The ground-state spin of Fe₆Mn₂ as a gyroelongated triangular bipyramid

Sites 1…6 are Fe³⁺ (s = 5/2); sites 7, 8 are Mn²⁺ (s = 5/2). H = Σ J Sᵢ·Sⱼ over 18 bonds (model values, cm⁻¹):
J = 10 on the path 1–2–…–6, 1–3, 1–4, 1–5, 1–7, 2–5, 2–6, 2–7, 3–6, 3–7, 4–6, 4–8, 5–8, 6–8
Without diagonalizing, which total spin from 0 to 20 has the least energy E(S)? M is the total Sᶻ.

Bounds are rounded outwards (lower ones down, upper ones up). Differences and the percentage come from the printed bounds.

Lieb–Mattis fails on the loop 1–2–3–1, with its 3 antiferromagnetic bonds. A best collinear state turns 2, 3, 4, 5 down and frustrates 1–7, 2–3, 2–5, 3–4, 4–5, 6–8, for an energy −1125 + 2×375 = −375 and |M| = 0.

S(A) sums the spins on the sites A, and a ⊗ b → c gives the sizes of two spins and of their sum. In a coupled state Sᵢ acts as gᵢS(A) (projection theorem), with g = 1 at first. Joining A to B adds the energy K times the product S(A)·S(B), where K = Σ J gᵢgⱼ over the bonds between them:
  Align S(1,2) to 5: g = 1/2, inner bonds 10×6.25 = 62.5.
  Align S(3,5) to 5: g = 1/2.
  Align S(4,6) to 5: g = 1/2, inner bonds 10×6.25 = 62.5.
  S(4,6) with S₈, 5 ⊗ 5/2 → 5/2: product (8.75 − 30 − 8.75)/2 = −15, K = 2×10×(1/2) = 10, energy −150; g scales by (30 − 15)/8.75 = 12/7 and −5/7.
  S(3,5) with S(4,6,8), 5 ⊗ 5/2 → 5/2: product (8.75 − 30 − 8.75)/2 = −15, K = 4×10×(1/2)×(6/7) + 10×(−5/7)×(1/2) = 95/7, energy −1425/7; g scales by (30 − 15)/8.75 = 12/7 and −5/7.
  S(1,2) with S₇, 5 ⊗ 5/2 → 5/2: product (8.75 − 30 − 8.75)/2 = −15, K = 2×10×(1/2) = 10, energy −150; g scales by (30 − 15)/8.75 = 12/7 and −5/7.
  S(1,2,7) with S(3,4,5,6,8), 5/2 ⊗ 5/2 → 0: product (0 − 8.75 − 8.75)/2 = −8.75, K = 4×10×(6/7)×(6/7) + 2×10×(−30/49)×(6/7) + 10×(−5/7)×(6/7) = 4380/343, energy −5475/49.
So min E ≤ 2×62.5 − 2×150 − 1425/7 − 5475/49 = −24025/49, with S = 0. A matrix-product state certifies E(0) ≤ −560.59. Any sector with a lower bound above that is out.

Split H − 57.5M into solvable pieces, whose minima add up to a lower bound. M′ is a piece's own M:
  2 S₁·S₇ − 6M′ is least at 5/2 ⊗ 5/2 → 2: 2×(−5.75) − 6×2 = −23.5; likewise S₂·S₇, S₃·S₇, S₄·S₈, S₅·S₈ and S₆·S₈
  2.5 S(1,2,5)² − 7.5M′ is least at spin 1/2: 2.5×0.75 − 7.5×(1/2) = −1.875; likewise S(1,3,4)², S(1,4,5)², S(2,3,6)², S(2,5,6)² and S(3,4,6)²
  1.5 S(1,2,7)² − 10.5M′ is least at spin 5/2: 1.5×8.75 − 10.5×(5/2) = −13.125; likewise S(1,3,7)², S(2,3,7)², S(4,5,8)², S(4,6,8)² and S(5,6,8)²
  S(1,2,3,7)² − 8M′ is least at spin 3: 12 − 8×3 = −12; likewise S(4,5,6,8)²
Bonds in several pieces get their full J: 5 + 3 + 2 = 10 on 1–2; 2×5 = 10 on 1–4; 2×3 + 2×2 = 10 on 1–7 (and bonds equivalent by symmetry). The pieces' fields total 2×10.5 + 8 + 3×7.5 + 6 = 57.5 on 1…6; 3×10.5 + 8 + 3×6 = 57.5 on 7, 8. Subtract the squares' s(s+1) terms, 700. The sum is −6×23.5 − 6×1.875 − 6×13.125 − 2×12 − 700 = −955, so at M = S, E(S) ≥ −955 + 57.5S. That reaches −560.59 at S ≈ 6.86, and excludes S ≥ 7.

A moment bound minimizes ⟨H⟩ requiring only ⟨O†O⟩ ≥ 0 for spin polynomials O of a given degree (at degree 3, scalars and vectors on connected sites), and that S² acts as S(S+1) in the moments used. Optimality adds two facts about a sector's lowest state: ⟨[H, Sᵢ·Sⱼ×Sₖ]⟩ = 0, and ⟨[O, [H, O]]⟩ ≥ 0 for O = Σ c Sᵢ·Sⱼ. Certified bounds on E(S) (costs are for S = 0), with a dash where one wasn't run:
S | multiplets | degree 1 (6 moments, <0.1 s) ≥ | degree 2 (59, <0.1 s) ≥ | + optimality (59, <0.1 s) ≥ | + degree 3 (370, 2 s) ≥ | trial ≤
0 | 2666 | −656.26 | −576.91 | −574.30 | −563.23 | −560.59
1 | 7700 | −649.59 | −570.50 | −567.80 | −557.68 | −553.88
2 | 11,900 | −636.26 | −557.28 | – | – | –
3 | 14,875 | −616.26 | −537.27 | – | – | –
4 | 16,429 | −589.59 | −510.37 | – | – | –
5 | 16,576 | −556.26 | – | – | – | –
6 | 15,520 | −516.26 | – | – | – | –
The spins not listed are already excluded.

Degree 1 removes S = 5 and 6; degree 2 removes S = 2, 3 and 4; optimality removes none; degree 3 removes S = 1. E(0) is enclosed to 2.64 cm⁻¹ (0.47% of 560.59). So the ground state has S = 0, as the collinear state suggests. The lowest level of another spin lies between −557.68 + 560.59 = 2.91 and −553.88 + 563.23 = 9.35 cm⁻¹ higher.

Uncertified, symmetrized ⟨Sᵢ·Sⱼ⟩ at S = 0 in the last relaxation (trial state in brackets), for one bond of each symmetry class: −0.65 (−0.66) on 1–2, −4.67 (−4.64) on 1–4, −4.06 (−4.04) on 1–7.